Bounds on the pair-binding energy of a sawtooth ring of 4 triangles in the attractive Hubbard model

The eight sites have one orbital each, and the 12 bonds are 1–2–3–4, 1–4, 1–5, 1–6, 2–5, 2–7, 3–7, 3–8, 4–6 and 4–8. The Hamiltonian is H = −Σ tᵢⱼhᵢⱼ + U Σ nᵢ↑nᵢ↓, where hᵢⱼ = Σσ (c†ᵢσ cⱼσ + h.c.) hops along a bond. The hopping tᵢⱼ is 1.5 on 1–5, 1–6, 2–5, 2–7, 3–7, 3–8, 4–6 and 4–8, and 1 on the other bonds, with U = −6.

E(N) is the lowest energy of this finite lattice model with N electrons and any spin. We bound Δ = E(8) + E(6) − 2E(7).

Bounds are rounded outwards (lower ones down, upper ones up). Differences and percentages come from the printed numbers.

The one-electron levels are −4.1623, −2.1213 (twice), 0, 2, 2.1213 (twice) and 2.1623, so seven free electrons leave an open shell, with one in the orbital at 0. Site by site, the frontier orbital is (0, 0, 0, 0, 0.50, −0.50, −0.50, 0.50) at 0.

energy | N = 6 | N = 7 | N = 8 | second difference
free electrons | −16.8098 | −16.8098 | −16.8098 | 0.0000
least interaction energy | −18 | −18 | −24 | −6
best determinant found (upper bounds) | −24.023 | −26.099 | −30.653 | −2.478
Lanczos vector (upper bounds) | −26.262 | −28.194 | −32.252 | −2.126

The Lanczos vectors have spins 0, 1/2 and 0. To prove Δ < 0, a lower bound on E(7) must exceed the mean of its neighbours' upper bounds, −29.257. For each N we minimize ⟨H⟩ over moments for which ⟨A†B⟩ is a positive semidefinite matrix and ⟨A†(Σnᵢ − N)⟩ = 0, averaging over the eight permutations of the sites that preserve H, and verify the dual solution in interval arithmetic. For N = 7 every multiplet has a member with total Sᶻ = ½, so that is fixed too. Rung 0 draws A and B from 1, cᵢσ, nᵢ, nᵢ↑nᵢ↓, cᵢ↑cᵢ↓ and the spins Sᵢ, and each later rung adds a family, all together with adjoints, spin-rotated images and i ↔ j.

rung | added | most moments | seconds | E(6) ≥ | E(7) ≥ | E(8) ≥ | Δ ≥ | Δ ≤
0 | – | 72 | 0.2 | −34.810 | −34.810 | −40.810 | −19.232 | 11.106
1 | nᵢ↓cᵢ↑ on the 8 sites | 100 | 0.2 | −27.084 | −29.393 | −33.333 | −4.029 | 0.272
2 | c†ⱼ↓cᵢ↑cᵢ↓ on the 12 bonds | 241 | 0.4 | −26.971 | −29.085 | −33.048 | −3.631 | −0.344
3 | nᵢcⱼ↑ on the 12 bonds | 449 | 0.8 | −26.596 | −28.674 | −32.500 | −2.708 | −1.166
4 | c†c and cc on all 28 pairs (the D, Q and G conditions) | 782 | 3.1 | −26.518 | −28.548 | −32.448 | −2.578 | −1.418
5 | c†ₖ↓cᵢ↑cᵢ↓ on the 14 pairs i, k two bonds apart | 1071 | 3.2 | −26.430 | −28.474 | −32.388 | −2.430 | −1.566
6 | nᵢcₖ↑ on the 14 pairs i, k two bonds apart | 1276 | 5.5 | −26.394 | −28.435 | −32.366 | −2.372 | −1.644
7 | Sᶻᵢcⱼ↑ + S⁻ᵢcⱼ↓ on the 12 bonds | 1708 | 13 | −26.354 | −28.363 | −32.337 | −2.303 | −1.788

Rung 2 is the first to prove Δ < 0, so no chemical potential makes N = 7 the ground state. Moving one electron between two separate copies that hold 7 each lowers their total energy by 1.788 to 2.303. Rung 5 shows that the determinants' −2.478 is too low. The last brackets on the three energies are 0.092, 0.169 and 0.085 wide, which makes that on Δ 0.515 wide, or 24% of the trial states' |Δ|.

Rung 7 gives these bounds when it is told less about the sector. With only the mean number fixed, it admits an equal mixture of 6 and 8 electrons, so no list of operators could prove Δ < 0.

rung 7 with | E(6) ≥ | E(7) ≥ | E(8) ≥ | Δ ≥ | Δ ≤
no condition on Sᶻ | −26.354 | −29.359 | −32.337 | −2.303 | 0.204
only ⟨Σnᵢ⟩ = N | −26.355 | −29.433 | −32.338 | −2.305 | 0.352

These are some of the last rung's uncertified moments, with the symmetry-averaged trial states' in brackets.

moment | N = 6 | N = 7 | N = 8
⟨n₁⟩ | 0.852 (0.861) | 0.783 (0.767) | 0.697 (0.672)
⟨n₅⟩ | 0.648 (0.639) | 0.967 (0.983) | 1.303 (1.328)
Σ⟨nᵢ↑nᵢ↓⟩ | 2.065 (2.035) | 2.346 (2.283) | 3.093 (3.072)

Around other electron numbers, rung 7 gives:

N | E(N) ≥ | E(N) ≤ | Δ ≥ | trial Δ | Δ ≤
3 | −13.069 | −13.066 | – | – | –
4 | −18.526 | −18.481 | 2.468 | 2.648 | 2.738
5 | −21.425 | −21.248 | −2.384 | −2.247 | −1.893
6 | −26.354 | −26.262 | 2.736 | 3.082 | 3.266
7 | −28.363 | −28.194 | −2.303 | −2.126 | −1.788
8 | −32.337 | −32.252 | 3.007 | 3.525 | 3.695
9 | −33.134 | −32.785 | −3.283 | −3.111 | −2.413
10 | −36.516 | −36.429 | 2.743 | 3.321 | 3.495
11 | −36.981 | −36.752 | – | – | –